Quantum bond vibrations in a C₂₁H₁₅⁻ skeleton with one six-membered ring, two seven-membered rings and one eight-membered ring

In a Su–Schrieffer–Heeger model without Coulomb terms, 22 π electrons in all, each of spin ½, move on 21 carbon atoms, bonded along 1–2–3–4–5–6–7–8–1, 5–16–15–14–13–12–6, 7–9–10–11–12, 14–21–20–19–18–17–15. The one-electron matrix h has −t on each of the 24 bonds, and each t is the coordinate of its own untruncated oscillator, with the potential (t − 1)²/κ and the quantum ω. In units of an unstrained bond's hopping, κ = 0.6 and ω = 0.1. Enclose the ground energy E, counted from the free oscillators' zero-point energy.

Bounds are rounded outwards (lower ones down, upper ones up), and both terms of a bond's energy are rounded so as to lower it. The tables' gaps come from the printed numbers.

At t = 1, det(x + h) = x(x²⁰ − 24x¹⁸ + 243x¹⁶ − 1358x¹⁴ − 4x¹³ + 4597x¹² + 54x¹¹ − 9720x¹⁰ − 284x⁹ + 12739x⁸ + 732x⁷ − 9873x⁶ − 950x⁵ + 4043x⁴ + 562x³ − 658x² − 104x + 10). The occupied Hückel levels are −2.464, −2.135, −1.845, −1.687, −1.489, −1.377, −1.250, −1.085, −0.585, −0.069, 0, which before rounding give −27.973. A Lewis structure that doubles 1–8, 3–4, 5–6, 7–9, 10–11, 12–13, 14–21, 15–16, 17–18, 19–20, at t = 1.6, gives E ≤ −10·2.6 = −26.

At any geometry the electrons' energy is at least −tr|X| + μ, with X = h − μ, and tr|X| ≤ tr(A + XA⁻¹X)/2 for every matrix A > 0. That is quadratic in the t's, so H lies above a set of softened harmonic oscillators. For μ = 0 and a diagonal A, each atom adds −A/2. A bond gains −ct², with c the mean of 1/A on its two atoms, and its ground energy is −c/(1 − κc) + (ω/2)(√(1 − κc) − 1).
A = 2.1, as in McClelland's bound, gives E ≥ −21·1.05 − 24(0.6667 + 0.0078) = −38.238. Better, take A = 2 on the 15 atoms with two bonds and 2.4 on the six atoms with three bonds:
ten bonds of type 2–2: c = 1/2, 1 − κc = 7/10, energy −0.7143 − 0.0082
ten bonds of type 2–3: c = 11/24, 1 − κc = 29/40, energy −0.6322 − 0.0075
four bonds of type 3–3: c = 5/12, 1 − κc = 3/4, energy −0.5556 − 0.0067
So E ≥ −(15·2 + 6·2.4)/2 − 10·0.7225 − 10·0.6397 − 4·0.5623 = −38.0712.

From above, relaxing the bonds to t = 1 + κp, with p the bond order, moves the levels to −3.27, −2.87, −2.53, −2.29, −2.03, −1.85, −1.70, −1.48, −0.84, −0.21, 0, at an elastic cost of 5.108. From the unrounded levels, that determinant gives E ≤ −33.030, and mixing in states with one phonon and one electron–hole pair gives E ≤ −33.112 (50 ms). The unrounded levels' HOMO–LUMO gap goes from 0.255 to 0.456. The tables give upper minus lower bound relative to the upper bound's gain over Hückel, here 5.139. The choice A = |X|, with μ at the Fermi level, makes the inequality exact at one geometry. At the relaxed one its diagonal is 1.81, 1.70, 1.80, 1.66, 2.07, 1.98, 2.11, 1.68, 1.75, 1.86, 1.75, 2.12, 1.63, 2.08, 2.06, 1.64, 1.68, 1.80, 1.71, 1.80, 1.69. The first two rows are worked above, and the last bound is a separate certificate with a full matrix A.
A | E ≥ | gap
a number | −38.238 | 100%
by number of bonds | −38.0712 | 97%
|X| with every t ≈ 1.35 | no bound: the oscillators are unstable | undefined
|X| at the relaxed geometry | no bound: the oscillators are unstable | undefined
optimized (40 ms) | −33.458 | 6.7%

The optimized A leaves frequencies of 0.39 to 0.86 times ω. Against the determinant it loses 0.428, 8.8% of that in the potential's minimum and 91.2% in zero-point energy, while the phonon admixture gains 0.082. Uncertified:
bonds | Hückel p | relaxed t | mean t in the lower bound
1–2 | 0.54 | 1.28 | 1.31
1–8 | 0.74 | 1.49 | 1.45
2–3 | 0.68 | 1.44 | 1.40
3–4 | 0.61 | 1.33 | 1.36
4–5 | 0.58 | 1.38 | 1.35
5–6 | 0.35 | 1.17 | 1.21
5–16 | 0.64 | 1.38 | 1.36
6–7, 6–12 | 0.57 | 1.36 | 1.34
7–8 | 0.43 | 1.22 | 1.25
7–9 | 0.60 | 1.37 | 1.36
9–10 | 0.64 | 1.38 | 1.39
10–11 | 0.69 | 1.41 | 1.40
11–12 | 0.55 | 1.34 | 1.34
12–13 | 0.49 | 1.26 | 1.27
13–14 | 0.65 | 1.44 | 1.42
14–15 | 0.44 | 1.23 | 1.23
14–21 | 0.50 | 1.27 | 1.28
15–16 | 0.55 | 1.34 | 1.35
15–17 | 0.59 | 1.37 | 1.35
17–18 | 0.63 | 1.36 | 1.37
18–19 | 0.66 | 1.42 | 1.39
19–20 | 0.58 | 1.32 | 1.34
20–21 | 0.71 | 1.46 | 1.43

one change | range of relaxed t | E ≥, relaxed A | E ≥, optimized A | E ≤ | gap
ω = 0.03 | as above | unstable | −33.170 | −33.056 | 2.2%
ω = 0.3 | as above | unstable | −34.167 | −33.244 | 18%
ω = 0.5 | as above | unstable | −34.793 | −33.351 | 27%
ω = 1 | as above | unstable | −36.182 | −33.556 | 47%
κ = 0.1 | 1.03 to 1.08 | −28.903 | −28.900 | −28.828 | 8.4%
κ = 0.2 | 1.07 to 1.15 | −29.829 | −29.818 | −29.683 | 7.9%
κ = 0.3 | 1.10 to 1.23 | −30.751 | −30.732 | −30.538 | 7.6%
κ = 1.2 | 1.30 to 2.04 | unstable | −38.945 | −38.319 | 6.1%
κ = 1.5 | 1.36 to 2.34 | unstable | −41.744 | −40.960 | 6.0%